20 strictly correlated electrons in a Gaussian dot with a power-law core

In the continuous plane, 20 electrons have a density ρ that is the sum of a part ∝ (1 + r²/4)⁻⁵, holding 6, and a part ∝ exp(−r²/25), holding 14. Pairs at distance d repel with w = 1/d − 1/√(d² + 4). V is the least mean repulsion of any plan, a joint distribution of the 20 positions with density ρ.

Bounds on V are rounded outwards (lower ones down, upper ones up), and percentages come from the printed numbers unless stated otherwise.

A first bound uses only ∫r²ρ = 6·(4/3) + 14·25 = 358. As Σ_{i<j} d² = 20Σ|r_i|² − |Σr_i|², the mean d² of the 190 pairs is at most (2/19)·358 ≈ 37.7, and since w is falling and convex in d², V is at least 190 times w at that d²: V ≥ 1.5.

Upper bounds. The mean number N(r) within r is 1, 2, … at r = 0.409, 0.609, 0.793, 0.982, 1.19, 1.44, 1.75, 2.12, 2.52, 2.93, 3.34, 3.75, 4.17, 4.60, 5.07, 5.60, 6.21, 6.97, 8.12. Cut ρ into 2000 thin annuli of equal weight, deal them into 100 equally likely configurations, optimize each one's angles and rotate it at random. Placing electrons at N(r) = t, 1 + t, 2 + t, … for 0 < t < 1 gives V ≤ 13.4660, the zigzag t, 2 − t, 2 + t, 4 − t, 4 + t, … gives 13.3560, and annealing the deal gives 13.3136 (19 s).

Lower bounds. Suppose w ≥ g = u(r) + u(r′) + Σ_{l≤L} K_l(r, r′) cos lθ at all radii and mutual angles θ, where each kernel K_l is positive semidefinite. Summed over all pairs and self-pairs, its term is a sum of squared multipole moments, which average at least those of ρ (zero for l > 0). So V ≥ 19∫ρu + ½∬ρρK₀ − ½Σ∫ρK_l(r, r). A semidefinite program finds g in 20 radial splines, and interval arithmetic checks it everywhere, lowering it slightly where needed. Gaps to the best plan are relative to its repulsion:
L | unknowns | V ≥ | gap | time | g at r = r′ = 2.9
0 | 210 | 7.2947 | 45% | 6 s | 0.0094
1 | 420 | 11.0769 | 17% | 11 s | 0.0240 + 0.0240 cos θ
2 | 630 | 12.5591 | 5.7% | 13 s | 0.0405 + 0.0508 cos θ + 0.0197 cos 2θ
3 | 840 | 13.0941 | 1.6% | 15 s | 0.0549 + 0.0734 cos θ + 0.0367 cos 2θ + 0.0124 cos 3θ
4 | 1050 | 13.2478 | 0.49% | 18 s | 0.0640 + 0.0874 cos θ + 0.0473 cos 2θ + 0.0203 cos 3θ + 0.0058 cos 4θ
6 | 1470 | 13.2903 | 0.18% | 25 s | 0.0709 + 0.0990 cos θ + 0.0569 cos 2θ + 0.0275 cos 3θ + 0.0107 cos 4θ + 0.0029 cos 5θ + 0.0004 cos 6θ
8 | 1890 | 13.2924 | 0.16% | 41 s | 0.0709 + 0.0991 cos θ + 0.0570 cos 2θ + 0.0276 cos 3θ + 0.0107 cos 4θ + 0.0029 cos 5θ + 0.0004 cos 6θ + 0.0001 cos 7θ + 0.0001 cos 8θ
12 | 2730 | 13.2938 | 0.15% | 92 s | 0.0712 + 0.0995 cos θ + 0.0571 cos 2θ + 0.0277 cos 3θ + 0.0109 cos 4θ + 0.0031 cos 5θ + 0.0005 cos 6θ + 0.0001 cos 7θ + 0.0002 cos 8θ + 0.0003 cos 9θ + 0.0001 cos 10θ
Terms of g under 0.00005 in size are left out.

So 13.2938 ≤ V ≤ 13.3136. What follows is uncertified. In the best plan, multipole fluctuations account for 2% of the unrounded gap (l = 0), 6% (l = 1), 5% (l = 2), 3% (l = 3), 3% (l = 4) and 2% (l = 6). The rest is any other l, w − g on the plan's pairs, and discretization.

The bound's derivative approximates the Kantorovich potential v = δV/δρ; a trap −v would balance the repulsion. The last three columns are averages over the best plan, for an electron at r and for the count within r:
r | N(r) | ρ | v − v(10) | outward force | distance to nearest neighbour | count's variance
0.18 | 0.21 | 2.0 | 5.17 | 1.2 | 0.79 | 0.2
0.31 | 0.60 | 1.9 | 4.97 | 1.9 | 0.78 | 0.2
0.74 | 2.71 | 1.2 | 3.92 | 2.7 | 0.83 | 0.3
1.1 | 4.58 | 0.68 | 3.00 | 2.3 | 0.96 | 0.5
1.7 | 6.85 | 0.28 | 1.88 | 1.4 | 1.3 | 0.5
2.5 | 8.96 | 0.16 | 1.08 | 0.69 | 1.7 | 0.1
3.4 | 11.16 | 0.11 | 0.629 | 0.36 | 2.3 | 0.4
4.2 | 13.08 | 0.088 | 0.407 | 0.22 | 2.7 | 0.7
5.2 | 15.25 | 0.061 | 0.239 | 0.12 | 3.3 | 0.7
6.4 | 17.28 | 0.035 | 0.124 | 0.071 | 3.9 | 0.9
8.9 | 19.41 | 0.0075 | 0.0196 | 0.023 | 5.2 | 0.4
10 | 19.74 | 0.0033 | 0 | 0.015 | 6.1 | 0.2

How closely the rounded series for g follow w at r = r′ = 2.9 (rounded and not yet lowered, they can slightly exceed it):
θ | w | L = 1 | L = 2 | L = 4 | L = 12
15° | 0.8533 | 0.0472 | 0.1066 | 0.2066 | 0.2422
30° | 0.2663 | 0.0448 | 0.0943 | 0.1604 | 0.1771
45° | 0.1158 | 0.0410 | 0.0764 | 0.1056 | 0.1094
60° | 0.0610 | 0.0360 | 0.0561 | 0.0609 | 0.0609
75° | 0.0368 | 0.0302 | 0.0366 | 0.0342 | 0.0365
90° | 0.0247 | 0.0240 | 0.0208 | 0.0225 | 0.0246
105° | 0.0180 | 0.0178 | 0.0103 | 0.0177 | 0.0179
120° | 0.0141 | 0.0120 | 0.0053 | 0.0141 | 0.0142
150° | 0.0104 | 0.0032 | 0.0064 | 0.0091 | 0.0104
180° | 0.0094 | 0.0000 | 0.0094 | 0.0094 | 0.0093

Each program's dual is a relaxed pair distribution. In any plan 20 + 2⟨Σ_{i<j} cos lθ⟩ is a mean square, but these distributions need to keep it nonnegative only for l ≤ L:
l | L = 1 | L = 2 | L = 4 | L = 12 | plan
1 | 0.6 | 0.1 | 0.5 | 0.1 | 0.1
2 | −346 | 2.5 | 1.2 | 1.9 | 1.7
3 | 73 | −319 | 0.7 | 0.5 | 0.7
4 | 359 | 100 | 7 | 7 | 9
5 | −64 | 35 | −177 | 1.5 | 3
6 | −279 | 294 | 137 | 32 | 33